Two-sided bounds on the π ionization energies of 8-oxoguanine

8-Oxoguanine, C₅H₅N₅O₂, has the SMILES Nc1nc2[nH]c(=O)[nH]c2c(=O)[nH]1, whose order numbers its heavy atoms. It is held planar, with these (y, z) in Å: N1 (1.11, 2.90), C2 (0.54, 1.66), N3 (1.32, 0.60), C4 (0.64, −0.57), N5 (1.20, −1.83), C6 (0.20, −2.83), O7 (0.37, −4.03), N8 (−0.99, −2.11), C9 (−0.73, −0.74), C10 (−1.61, 0.38), O11 (−2.83, 0.44), N12 (−0.83, 1.59), H on N1 (2.12, 2.95), H on N1 (0.58, 3.75). The other hydrogens lie on the outer bisectors, with N–H = 1.01 Å. Ĥ is the Coulomb Hamiltonian of 8 of its 16 valence π electrons (78 electrons in all are frozen) in 8 orbitals: π₅² π₆² π₇² π₈² of Hartree–Fock (RHF) in 6-31G, and the 4 virtual π combinations closest to the STO-3G space. Its rounded integrals define a finite-basis problem, not the continuum one. Energies are in eV, with totals counted from E(RHF) = −613.996 Eh. The Fock levels are π₅ −12.93 (43% on N8), π₆ −12.28 (34% on N1), π₇ −11.23 (33% on N3), π₈ −8.10 (30% on C9), π₉ 4.42 (31% on C4), π₁₀ 5.60 (34% on C2), π₁₁ 7.66 (51% on C6) and π₁₂ 10.54 (24% on C9). Percentages are uncertified weights of orbitals on atoms and, below, of vectors in excitations i → a of the RHF determinant (only the largest are listed).

ψ is the lowest of 1764 ¹A′ states (in Cs). Bound the vertical ionization energies I₁ ≤ I₂ ≤ …, counted within each symmetry, to ²A″ states of C₅H₅N₅O₂⁺ in the same orbitals, with trial spaces of up to n + 1 holes and n particles (1h, 2h1p, …) and sharp floors under higher levels. Bounds are rounded outwards. Widths are taken from the printed bounds; other table entries, intermediate steps and diagnostics use unrounded values.

As exceptions, the intervals for I + ε and comparisons between bounds come from the printed numbers. In the tables, the Ritz value θ₁ is an upper bound, and so is rounded up.

A converged Temple bound fixes ψ's energy at −0.9541. Counted from there, Ritz values θ_j are upper bounds on I_j. Let W be the Gram matrix of their residuals, with W₁₁ = σ₁². Let β_m be level m + 1, rounded down after an untimed diagonalization and proved by a Cholesky factorization, so that I_(m+1) ≥ β_m. If θ_m < β_m, the eigenvalues of the m×m matrix θ_j δ_jk − W_jk/√((β_m − θ_j)(β_m − θ_k)) are lower bounds on I₁ to I_m (Lehmann; Temple for m = 1).

²A″ has 2352 states, beginning with 94% π₈ hole, 88% π₇ hole, 83% π₆ hole and 88% π₅ hole, and β₁ = 10.63, β₂ = 11.45 and β₃ = 12.31. The bare π₈ hole has θ = 8.103 + 0.954, and 33% of its variance is from 2h1p terms; its largest part is 6.4% π₅² π₈ → π₁₁². At 3h2p, θ₁ = 8.038, θ₂ = 10.688, W₁₁ = 1.167, W₂₂ = 2.050 and |W₁₂| = 0.06627. Temple gives I₁ ≥ 8.038 − 1.167/(10.63 − 8.038) ≈ 7.58. For m = 2 the diagonal is 8.038 − 1.167/3.412 = 7.70 and 10.688 − 2.050/0.762 = 8.00, and the coupling 0.06627/√(3.412×0.762) = 0.0411, so I₁ ≥ 7.69 and I₂ ≥ 8.00.
space | size | ms | θ₁ | σ₁ | I₁ ≥ (m = 1) | I₁ ≥ (m = 2) | I₁ ≥ (m = 3) | I₂ without β₁ | I₃ without β₂
1h | 4 | 11 | 9.06 | 4.58 | −4.30 | – | – | ≤ 12.19 | ≤ 13.24
2h1p | 68 | 11 | 8.53 | 3.64 | 2.23 | −486 | −465 | [3.99, 11.42] | [5.03, 12.28]
3h2p | 412 | 20 | 8.04 | 1.08 | 7.58 | 7.69 | 7.72 | [8.00, 10.69] | [9.42, 11.55]
4h3p | 1176 | 160 | 8.015 | 0.534 | 7.905 | 7.931 | 7.947 | [10.27, 10.65] | [10.71, 11.47]
5h4p | 1940 | 650 | 8.0089 | 0.0945 | 8.0053 | 8.0062 | 8.0067 | [10.618, 10.631] | [11.415, 11.457]
6h5p | 2284 | 1200 | 8.0087 | 0.0309 | 8.0083 | 8.0084 | 8.0084 | [10.6285, 10.6304] | [11.4523, 11.4562]
At 5h4p, m = 3 is 1.6 times as tight as Temple. At 2h1p, m = 2 is 78 times looser than Temple.

The best bounds, including those from β, compare with Koopmans' theorem (ε is the Fock level, as rounded) as follows, for the distinct tabulated levels enclosed to within 2 eV:
state | largest part | I | width/I | Koopmans' −ε | I + ε
1 ²A″ | 94% π₈ hole | [8.0084, 8.0087] | 0.0037% | 8.10 | [−0.0916, −0.0913]
2 ²A″ | 88% π₇ hole | [10.63, 10.6304] | 0.0038% | 11.23 | [−0.6000, −0.5996]
3 ²A″ | 83% π₆ hole | [11.4523, 11.4562] | 0.034% | 12.28 | [−0.8277, −0.8238]